Temple and Schur bounds for Fe₄ as a triangle with a dangling site

All 4 sites are Fe³⁺ (s = 5/2). H = Σ J Sᵢ·Sⱼ over 4 bonds (model values, cm⁻¹):
J = 60 on 1–2
J = 50 on 3–4
J = 40 on 1–3, 2–3
Bound E(S), the lowest energy of total spin S, and find the ground state's spin.

Bounds are rounded outwards (lower ones down, upper ones up), and the squared elements w and the terms of Schur's sum are rounded up. Errors and differences come from the printed numbers.

With S(…) summing spins, H is H₀ = 60 S₁·S₂ + 40 S(1,2,4)·S₃ plus V = 10 S₃·S₄. If S(1,2) and S(1,2,4) have spins a and b, H₀ has Kambe's levels ε = 30 a(a+1) − 20 b(b+1) + 20 S(S+1) − 700. Also 10 S₃·S₄ ≥ −10×(5/2)×(5/2 + 1) = −87.5.

By Weyl, a sector's nth level is at least its nth ε − 87.5; ρ is this bound for n = 2. Its first Kambe state has ⟨H⟩ = η ≥ E, where each bond of V adds J × projection factors × the dot product of the groups it joins. V's squared elements w to other states follow from 6j symbols, and only nonzero ones are listed. Temple gives E ≥ η − Σw/(ρ − η) if η < ρ. The Schur complement gives E ≥ L if L < ρ and Σ w/(ε − 87.5 − L) ≤ η − L.

S = 1, 15 multiplets: (a, b) = (1, 7/2) at ε = −915, (0, 5/2) at −835, (2, 7/2) at −795, (1, 5/2) at −775, …
  η = −915 + 10×(5/7)×(−45/4) = −13935/14, between −995.3572 and −995.3571, and ρ = −922.5.
  To (1, 5/2) at −775: w = 10²×100/147 < 68.03
  Temple: E ≥ −995.3572 − 68.03/72.8571 ≥ −996.291.
  Schur: L = −995.868 works, as 68.03/133.368 ≤ 0.5101 ≤ 0.5108.

S = 2, 21 multiplets: (a, b) = (2, 9/2) at ε = −895, (1, 7/2) at −835, (0, 5/2) at −755, (2, 7/2) at −715, …
  η = −895 + 10×(5/9)×(−55/4) = −17485/18, between −971.38889 and −971.38888, and ρ = −922.5.
  To (2, 7/2) at −715: w = 10²×125/81 < 154.33
  Temple: E ≥ −971.38889 − 154.33/48.88888 ≥ −974.546.
  Schur: L = −972.298 works, as 154.33/169.798 ≤ 0.90891 ≤ 0.90911.

Diagonalization certifies −995.80577 ≤ E(1) ≤ −995.80576. Errors from that upper end, relative to η − E ≈ −995.3571 + 995.80576 = 0.44866, with Schur and Ritz keeping the lowest Kambe states exactly:
  Weyl: ≥ −1002.5 (1492%)
  Temple: ≥ −996.291 (108%)
  1 to 3 states: ≥ −995.868 (14%), ≤ −995.3571 (100%)
  5 states: ≥ −995.80577 (<0.01%), ≤ −995.80576 (<0.01%)
Second-order perturbation theory, −995.3571 − 68.03/140 ≈ −995.843, is too low by 8.3% of η − E.

For other spins Weyl gives E(0) ≥ −962.5 from (0, 5/2), E(3) ≥ −902.5 from (3, 11/2), E(4) ≥ −762.5 from (4, 13/2), and no less for the rest. So S = 1 is lowest, by between −972.298 + 995.80576 = 23.50776 and −971.38888 + 995.80577 = 24.41689 cm⁻¹.